Can H₇⁶⁺ as a hexagonal pyramid hold together at any size?

Nuclei 1–6 (charge 1) are at height z = 0, a from the z axis, at azimuths 0°, 60°, …, 300°; nucleus 7 (charge 1) is at (0,0,0.6a). They are held fixed. An electron in ℝ³, at distances r₁, …, r₇ from them, has H = −½Δ − 1/r₁ − … − 1/r₇ in atomic units. Does its ground energy E(a), plus the nuclear repulsion, ever fall below hydrogen's −0.5? If the charges are multiplied by t, below which t* does some size fall under the scaled atom's −0.5t²?

Bounds are rounded outwards (lower ones down, upper ones up), with coefficients of −1/a² rounded up and sizes after "up to" rounded down. The gap comes from the printed bounds.

The point group C₆v makes the sites within {1–6} equivalent. The repulsion is u/a with u = 6/1 + 6/1.17 + 6/1.73 + 3/2, which with exact distances is between 16.1 and 16.2. So H₇⁶⁺ can be bound only where B = a(−0.5 − E) exceeds u.

Large a. For any vector field F, ‖∇ψ + Fψ‖² ≥ 0 shows that E is above the least value of W = potential + ½div F − ½F². Take F radial, of size Z(1 − r²/(0.5a)²), within 0.5a of each nucleus Z, and zero elsewhere. There the other charges Z′, at distances xa, attract by at most Φ/a + Gr/a², with Φ = Σ Z′/x and G = Σ Z′/(x(x − 0.5)). So W ≥ −Z²/2 − Φ/a − Gr/a² + (Z²r²/2 − 2Zr)/(0.5a)². Minimizing over r leaves −Z²/2 − Φ/a − (2 + 0.25G/Z)²/(0.5a²). Outside, W is harmonic, and it jumps up on leaving a sphere, so it is no lower. With exact distances and Φ and G rounded up, E is above the least of these:
site 1: Φ = 2/1 + 1/1.17 + 2/1.73 + 1/2 ≈ 4.52 and G = 2/(1×0.5) + 1/(1.17×0.666) + 2/(1.73×1.23) + 1/(2×1.5) ≈ 6.56, giving −0.5 − 4.52/a − 26.5/a²;
site 7: Φ = 6/1.17 ≈ 5.15 and G = 6/(1.17×0.666) ≈ 7.73, giving −0.5 − 5.15/a − 31/a².

Small a. E rises with a (Lieb–Simon) from the united atom's −24.5, so B ≤ u up to a = 16.1/24 ≥ 0.67. Birman–Schwinger floors carry that on. They keep 2 shells of Sturmians a site, and overstate the attraction by giving all later shells the next one's strength, 1/3:
E(0.67) ≥ −7.88 covers a ≤ 16.1/7.38, so up to 2.1.
E(2.1) ≥ −4.58 covers a ≤ 16.1/4.08, so up to 3.9.
From 3.9 on, the large-a formula gives B ≤ 13.1 ≤ 16.1. So no size of this H₇⁶⁺ is bound. With 1 shell the steps only get to 2.1. It takes 2 steps with 2 shells (20 ms) and 2 steps with 3 shells (20 ms).

Charges times t, at size a/t, have t² times the energy and t³ times the repulsion, so t* = sup B/u. (Below it the cluster beats one atom and bare nuclei, though it may still break up in other ways.) The floors below use 16 shells, or where starred Neumann bracketing with a sphere around each nucleus. Between rows E rises, and a²E lies above its chord, being a minimum of functions linear in a. That gives a ceiling on B throughout the stretch from the row before. The last column, from Gaussians, is uncertified.
a | E ≥ | B ≤ | B ≤, throughout | B ≈
0.5 | −9.363 | 4.44 | 4.69 | 4.43
1 | −5.734 | 5.24 | 5.24 | 5.23
1.5 | −4.172 | 5.51 | 5.51 | 5.51
2 | −3.297 | 5.60 | 5.60 | 5.59
2.5 | −2.738 | 5.60 | 5.61 | 5.59
3 | −2.350 | 5.55 | 5.60 | 5.54
4 | −1.854 | 5.42 | 5.55 | 5.40
5 | −1.561 | 5.31 | 5.42 | 5.28
6 | −1.379 | 5.28 | 5.32 | 5.21
8 | −1.169 | 5.36 | 5.40 | 5.17
10 | −1.055 | 5.55 | 5.56 | 5.16
12 | −0.9889 | 5.87 | 5.87 | 5.15
15 | −0.9387 | 6.59 | 6.59 | 5.15
20 | −0.8345* | 6.69 | 6.83 | 5.15
Beyond 20, the large-a formula gives B ≤ 6.7. At a = 2 a Sturmian trial function has E ≤ −3.294, so B reaches 5.58. The ceiling 6.83 comes from 15 ≤ a ≤ 20, where B is really about 5.15, so most of the slack there is in the floors. So 5.58/16.2 ≤ t* ≤ 6.83/16.1, or t* is in [0.344, 0.425], a gap of 24% of the lower end.